Moment hierarchy for a compass–Heisenberg-type model on the hyperkagome lattice, K = (1, 1, 1), J = 0.2

Spins 1/2 with Pauli matrices σ = (X, Y, Z) sit on the infinite hyperkagome lattice (corner-sharing triangles in three dimensions). Its 3D cell has six sites (A1 to A3, B1 to B3), and B1(0,0,1) is B1 shifted by (0,0,1) cells. Each cell's twelve bonds form three symmetry classes:
class 1, K₁ = 1: x-bonds A1–B1, A1–B2, A2–B1(0,0,1), A2–B3(−1,0,0), A3–B2(0,−1,0), A3–B3 (making chains)
class 2, K₂ = 1: y-bonds A1–A2, A1–A3, A2–A3 (making triangles)
class 3, K₃ = 1: z-bonds B1–B2, B1–B3(−1,0,−1), B2–B3(0,1,0) (making chains)
H = Σ K σᵞᵢσᵞⱼ + J Σ σᵢ·σⱼ counts each bond once, with J = 0.2. Here γ is the bond's own axis. Bound the ground-state energy per site, e.

Bounds and proved ranges are rounded outwards (lower ends down, upper ends up). Gaps and percentages come from the printed numbers.

Let k₁, k₂, k₃ be the means of ⟨σᵞσᵞ⟩ over each class and c₁, c₂, c₃ those of ⟨σ·σ⟩ over each class. Then e = k₁ + 0.5 k₂ + 0.5 k₃ + 0.2 c₁ + 0.1 c₂ + 0.1 c₃. One bond is diagonal in Bell states, with levels −1.6, −0.8, 1.2, 1.2. Term by term, e ≥ −2 × 1.6 = −3.2000.

Any state bounds e from above. These repeat a unit along the given cell vectors, perhaps with commuting or disjoint gates on top, so that interval arithmetic can evaluate them on the infinite lattice.
optimized unit | repeated by | e ≤
24 unentangled spins | (1,2,2) (1,2,0) (1,0,0) | −1.1476
24 spins with 48 commuting gates exp(−iθSᶻSᶻ), one a bond, in local axes | (1,2,2) (1,2,0) (1,0,0) | −1.2799
one 12-site cluster | (1,1,1) (1,0,0) (0,1,−1) | −1.2468
one 13-site and one 11-site cluster joined by five 4-site gates | (1,1,1) (1,−1,−1) (0,1,−1) | −1.2881

The matrix ⟨P†Q⟩ over any list of operators is positive semidefinite in every state. A ground state averaged over symmetries keeps its energy, so entries can be equated under translations and 6 point operations, and many vanish or coincide by spin symmetries and time reversal. Optimizing over the remaining entries, or moments, is a semidefinite program, whose dual certificate is verified in interval arithmetic. Lists are centred on A1 and B1, with 1 included, and reach is the sum of an operator's sites' distances from the centre, in bonds. For example, with A1, B1, A2, B2 as sites 0 to 3, the matrix's real part includes
P \ Q | X₀ | X₁ | X₂ | iZ₀Y₂ | iZ₀Y₃
X₀ | 1 | k₁ | ⟨X₀X₂⟩ | k₂ | ⟨Y₀Y₃⟩
X₁ | k₁ | 1 | ⟨X₁X₂⟩ | 0 | 0
X₂ | ⟨X₀X₂⟩ | ⟨X₁X₂⟩ | 1 | −⟨Z₀Z₂⟩ | 0
iZ₀Y₂ | k₂ | 0 | −⟨Z₀Z₂⟩ | 1 | ⟨Y₂Y₃⟩
iZ₀Y₃ | ⟨Y₀Y₃⟩ | 0 | 0 | ⟨Y₂Y₃⟩ | 1

rung | operators added (how many at each centre) | moments | e ≥ | relative gap to −1.2881 | seconds
1 | X, Y, Z to reach 1 (15+15); H's own bond strings to reach 1 (12+12) | 24 | −1.4677 | 14% | <0.1
2 | X, Y, Z to reach 2 (39+39); H's own bond strings to reach 2 (18+18) | 159 | −1.4316 | 11% | <0.1
3 | other Pauli strings on bonds to reach 2 (36+36) | 222 | −1.3961 | 8.4% | <0.1
4 | products of spins two steps apart to reach 2 (108+108) | 912 | −1.3784 | 7.0% | 0.5
5 | three-spin products to reach 2 (162+162) | 912 | −1.3602 | 5.6% | 0.5
6 | H's own bond strings to reach 4 (54+54); other Pauli strings on bonds to reach 4 (108+108); products of spins two steps apart to reach 3 (180+180); three-spin products to reach 3 (378+378) | 5124 | −1.3238 | 2.8% | 29
Three-spin products live on connected triples.

Starting from rung 5's −1.3602, each group of operators is either dropped or extended by one shell, and the extensions' gains were used to choose rung 6:
operators | e ≥ if dropped | next reach (how many) | moments | e ≥ if extended
X, Y, Z | −1.3602 | 3 (87+87) | 2808 | −1.3546
H's own bond strings | −1.3602 | 3 (42+42) | 1422 | −1.3459
other Pauli strings on bonds | −1.3602 | 3 (84+84) | 1596 | −1.3328
products of spins two steps apart | −1.3681 | 3 (180+180) | 2106 | −1.3460
three-spin products | −1.3784 | 3 (378+378) | 2106 | −1.3267
Dropping three-spin products costs most, 0.0182 or 25% of that rung's gap. Of the extensions that were run, that of three-spin products gains most, 0.0335 or 46% of that rung's gap. Adding other Pauli strings on bonds gained 0.0355 at first, but none of that is lost by dropping them now.

Rung 6 raises the −3.2000 found by hand to −1.3238, with a separate certificate that isn't printed. So −1.3238 ≤ e ≤ −1.2881, which is 0.1405 to 0.1762 below the unentangled state's −1.1476. Diagonalizing 12 sites with periods (1,1,1) (1,0,0) (0,1,−1) gives an uncertified −1.2741, which the upper bound rules out for the infinite lattice. Minimizing and maximizing a mean under rung 5 and e ≤ −1.2881 bounds it too.
symmetry-averaged mean | rung 6, uncertified | best trial state | proved range
k₁ | −0.775 | −0.879 | −0.949 to −0.473
k₂ | −0.237 | −0.186 | −0.334 to −0.087
k₃ | −0.397 | −0.232 | not run
c₁ | −1.069 | −1.144 | not run
c₂ | −0.729 | −0.614 | not run
c₃ | 0.552 | 0.894 | −0.673 to 0.984

At other values of J, rung 5 and a state with commuting gates, its repeating unit and angles chosen afresh for each row, give these bounds, beside some of the rung's uncertified means:
J | e ≥ | e ≤ | relative gap | c₁ | c₂ | c₃
−0.4 | −1.2869 | −1.2298 | 4.6% | −0.14 | 0.83 | 0.84
−0.2 | −1.1782 | −1.1487 | 2.6% | −0.48 | 0.92 | 0.83
0 | −1.1519 | −1.1096 | 3.8% | −0.81 | −0.28 | 0.63
0.4 | −1.6376 | −1.4909 | 9.8% | −1.15 | −0.85 | 0.11
0.6 | −1.9665 | −1.7314 | 14% | −1.06 | −0.93 | −0.45
1 | −2.7026 | −2.2669 | 19% | −0.99 | −0.97 | −0.85